Band bottom of a tetragonal array of antidots with space group P4/nmm

A particle in the infinite continuum has H = −∇²/(4π²) + V. The cell is spanned by perpendicular vectors of lengths 1, 1 and 1.5. With centres in fractional coordinates, V = 0.5 in balls of radius 0.29 centred at (1/4, 1/4, 0.6) and (3/4, 3/4, 0.4); and V = 0 elsewhere. Bound its least energy E₀.

Bounds are rounded outwards (lower ones down, upper ones up), and each term in a sum's upper bound is rounded up. Percentage widths come from the printed numbers.

The balls fill f = 2×(4π/3)×0.29³/1.5 ≈ 0.136214 of the cell. So ⟨V⟩ ≈ 0.068107, its variance is σ² ≈ 0.02941, and 0 ≤ E₀ ≤ 0.0682. Wave vectors are listed in the reciprocal basis, so exp(2πi G·r) is periodic for integers G = (h, j, l), and |G|² = h² + j² + (4/9)l². The ground state is periodic, and every wave but the constant has kinetic energy t = |G|² ≥ 4/9. Temple's bound is ⟨V⟩ − σ²/(4/9 − ⟨V⟩) ≥ −0.0101, no better than min V. Capping all those t at 4/9 lowers H to 4/9 + V minus 4/9 times the projector on the constant. So E is a lower bound if 4/9 + V − E is positive, with harmonic mean at least 4/9. At E = 0.0332 that mean is 1/(0.136214/(4/9 + 0.4668) + 0.863786/(4/9 − 0.0332)) ≈ 0.44446.

The Fourier coefficients are V(G) = V f F S, where F = 3(sin x − x cos x)/x³ at x = 2π|G| × radius, and S is the mean of exp(−2πi G·r) over the centres. Let w sum |V(G)|² over a set of equivalent G, so that by Parseval the w total σ². Among the first shells, it vanishes for (1, 0, 0). Off the constant, H ≥ t, so by the Schur complement any E below 4/9 with Σ w/(t − E) ≤ ⟨V⟩ − E is a lower bound. Try E = 0.0461, with F and w calculated from unrounded values:

G | count | t | x | F | S | w | w/(t − 0.0461) ≤
(0, 0, 1) | 2 | 4/9 | 1.21 | 0.860 | −0.809 | 0.004491 | 0.01128
(1, 0, 1) | 8 | 13/9 | 2.19 | 0.596 | 0.588 | 0.004549 | 0.00326
(0, 0, 2) | 2 | 16/9 | 2.43 | 0.521 | 0.309 | 0.000241 | 0.00014
(1, 1, 0) | 4 | 2 | 2.58 | 0.475 | −1 | 0.004195 | 0.00215
(1, 1, 1) | 8 | 22/9 | 2.85 | 0.391 | 0.809 | 0.003720 | 0.00156
(1, 0, 2) | 8 | 25/9 | 3.04 | 0.335 | −0.951 | 0.003760 | 0.00138
(1, 1, 2) | 8 | 34/9 | 3.54 | 0.194 | −0.309 | 0.000133 | 0.00004

The remaining 0.008321, or 28% of σ², has t ≥ 4 and adds at most 0.00211. The total, 0.02192, is under ⟨V⟩ − E ≥ 0.02200, so E₀ ≥ 0.0461, which beats 0.0332.

Now keep all waves below t = Λ, and write [g] for a function's matrix in them. Schur's bound subtracts ([V²] − [V]²)/(Λ − E) from [V]. Capping the kinetic energy at Λ replaces [V] by [1/(Λ + V − E)]⁻¹ − Λ + E, since a positive g is at least [1/g]⁻¹. Either way, E is a lower bound if t plus that matrix has no eigenvalue below E.

waves | Λ | Ritz (upper) | Schur | capped | width/(⟨V⟩ − E₀) | time
1 | 4/9 | 0.069 | 0.001 | 0.033 | 231% | 4 ms
17 | 2 | 0.0560 | 0.0488 | 0.0498 | 40% | 5 ms
45 | 4 | 0.0529 | 0.0514 | 0.0515 | 9.0% | 7 ms
145 | 76/9 | 0.05275 | 0.05215 | 0.05217 | 3.7% | 30 ms
375 | 16 | 0.05257 | 0.05237 | 0.05238 | 1.2% | 0.2 s
1009 | 265/9 | 0.052533 | 0.052457 | 0.052457 | 0.49% | 2.1 s

So 0.052457 ≤ E₀ ≤ 0.052533. The table's percentages take ⟨V⟩ − E₀ as 0.015574. From 145 waves on, the width falls about as Λ^−1.6. The Ritz state has kinetic energy 0.013, and 8.0% of its weight in the balls, which fill 14%.

Second-order perturbation theory has Σw/t ≈ 0.01010 + 0.00315 + 0.00014 + 0.00210 + 0.00152 + 0.00135 + 0.00004, plus at most 0.00209. Its energy, in [0.0476, 0.0498], is provably too low.

At other strengths:

V scaled by | ⟨V⟩ | capped, one wave | E₀ from 375 waves
−1 | −0.0681 | −0.2040 | [−0.09145, −0.09106]
0.25 | 0.0170 | 0.0136 | [0.01588, 0.01591]
1 | 0.0681 | 0.0332 | [0.05238, 0.05257]
4 | 0.2724 | 0.0505 | [0.1187, 0.1201]